Hydrogen in a hard sphere with a transverse electric field and a magnetic field

In atomic units and without spin, H = ½(p + A)² − 1/r + 0.8x, with A = 2(−y, x, 0), in the continuum ball r < 2, with ψ = 0 at its wall. Enclose E, the lowest level with odd parity in z. Levels are counted within that sector.

Bounds are rounded outwards (lower ones and floors down, upper ones up). Gaps come from the printed numbers.

Split off U = 0.8x + 2(x² + y²), which is at least −1.6 in the ball. The rest, including 2L_z, separates, and local energies bound its first levels:
level | orbital (m) | at least | with U = −1.6
1 | 3d (−1) | 1.327 | −0.273
2 | 4f (−2) | 1.342 | −0.258
3 | 2p (0) | 1.576 | −0.024
4 | 5g (−3) | 1.646 | 0.046
5 | 6h (−4) | 2.245 | 0.645
6 | 7i (−5) | 3.139 | 1.539
7 | 8k (−6) | 4.326 | 2.726
8 | 3d (1) | 5.327 | 3.727
9 | 4f (0) | 5.342 | 3.742
10 | 5g (−1) | 5.646 | 4.046
11 | 9l (−7) | 5.803 | 4.203
12 | 6h (−2) | 6.245 | 4.645

Try f = r(2 − r)Y(1, 0), where Y(ℓ, m) are normalized spherical harmonics with Condon–Shortley signs.
  xY(1, 0) = r[−(√10/10)Y(2, 1) + (√10/10)Y(2, −1)], and ⟨r⟩ = 5/4.
  (x² + y²)Y(1, 0) = r²[(2/5)Y(1, 0) − (2√21/35)Y(3, 0)], and ⟨r²⟩ = 5/3.
With ⟨½p²⟩ = 21/8 and ⟨1/r⟩ = 7/8, E ≤ 2.625 − 0.875 + 4/3 ≤ 3.084, and the variance is 5.059. Temple's bound E ≥ ⟨H⟩ − variance/(ρ − ⟨H⟩) needs a floor ρ under level 2 but above ⟨H⟩, and −0.258 is too low.

To raise it, replace U by sU − 1.6(1 − s), so that every level rises with s. A floor ρ for one level then stays valid at larger s. There, each negative root of (H − ρ)v = μ(H − ρ)²v in a basis gives a floor ρ + 1/μ for one of the levels below (Lehmann). With 455 polynomials, and each s chosen beforehand from their Ritz values:
s | floor used | new floors, from level 1 | seconds, given the matrices
0.05 | 4.645 for level 12 | −0.105, −0.045, 0.112, 0.278, 0.895, 1.804, 3.004, 3.897, 3.920, 4.234, 4.492 | 0.07
0.1 | 4.492 for level 11 | 0.058, 0.165, 0.251, 0.509, 1.145, 2.069, 3.282, 4.059, 4.100, 4.420 | 0.07
0.15 | 4.420 for level 10 | 0.217, 0.362, 0.400, 0.739, 1.393, 2.333, 3.559, 4.218, 4.278 | 0.07
0.25 | 4.218 for level 8 | 0.517, 0.667, 0.791, 1.197, 1.889, 2.860, 4.112 | 0.06
0.45 | 4.112 for level 7 | 1.055, 1.276, 1.582, 2.098, 2.869, 3.905 | 0.06
0.65 | 3.905 for level 6 | 1.551, 1.895, 2.348, 2.978, 3.834 | 0.06
0.8 | 3.834 for level 5 | 1.911, 2.354, 2.908, 3.623 | 0.06
0.95 | 3.623 for level 4 | 2.263, 2.807, 3.458 | 0.06
1 | 3.458 for level 3 | 2.379, 2.957 | 0.06
With ρ = 2.957 as the floor for level 2, the single function f still gives nothing. Four orthogonal functions, each normalized, do better:
function | row of H | row of H² | coefficient
r(2 − r)Y(1, 0) | 3.083, 1.588, 0.327, 0 | 14.566, 26.192, 2.827, 1.555 | 10
r(2 − r)(r − 5/4)Y(1, 0) | 1.588, 8.315, 0.152, 0.280 | 26.192, 111.693, 3.404, 6.847 | −2
r²(2 − r)Y(2, −1) | 0.327, 0.152, 4.077, 2.652 | 2.827, 3.404, 30.674, 66.763 | −4
r²(2 − r)(r − 7/5)Y(2, −1) | 0, 0.280, 2.652, 11.194 | 1.555, 6.847, 66.763, 249.904 | 1
That mixture has ⟨H⟩ ≈ 308.402/121 ≈ 2.549, ⟨H²⟩ ≈ 894.292/121 ≈ 7.391 and variance 0.894, so 0.3 ≤ E ≤ 2.6.

Lehmann's lower bound is Temple's for the best mixture. Here it and Ritz's upper bound use polynomials in r, x, y and z that vanish at the wall, and Δ ≈ 0.578 is the distance to level 2.
degree | functions | Lehmann from 2.957 | Ritz | gap/Δ | seconds, given the matrices
2 | 1 | no bound | 3.084 | – | 0.003
3 | 4 | 0.0 | 2.6 | 4.5 | 0.003
4 | 10 | 1.51 | 2.44 | 1.6 | 0.003
5 | 20 | 2.27 | 2.40 | 0.22 | 0.003
6 | 35 | 2.347 | 2.382 | 0.061 | 0.004
8 | 84 | 2.37890 | 2.37958 | 0.0012 | 0.007
10 | 165 | 2.379535 | 2.379550 | 2.6e-5 | 0.02
12 | 286 | 2.37954915 | 2.37954929 | 2.4e-7 | 0.05
The first floor, −0.258, is below E itself.

The best function has ⟨x⟩ ≈ −0.314 (f has 0) and ⟨x² + y²⟩ ≈ 0.483 (f has 0.667), and its largest weights are 0.7950 on Y(1, 0), 0.1663 on Y(2, −1), 0.0168 on Y(3, 0), 0.0140 on Y(3, −2) and 0.0043 on Y(4, −1) (uncertified).

Scaling the applied fields:
factor | steps in s | level 2's floor before | after | lower | upper
0.1 | 1 | 2.967 | 3.146 | 1.58621 | 1.58622
0.3 | 1 | 2.247 | 2.895 | 1.66571 | 1.66572
0.7 | 3 | 0.807 | 2.789 | 2.01650 | 2.01651
1 | 9 | −0.258 | 2.957 | 2.37954 | 2.37955
At factor 1.3 no bound was found.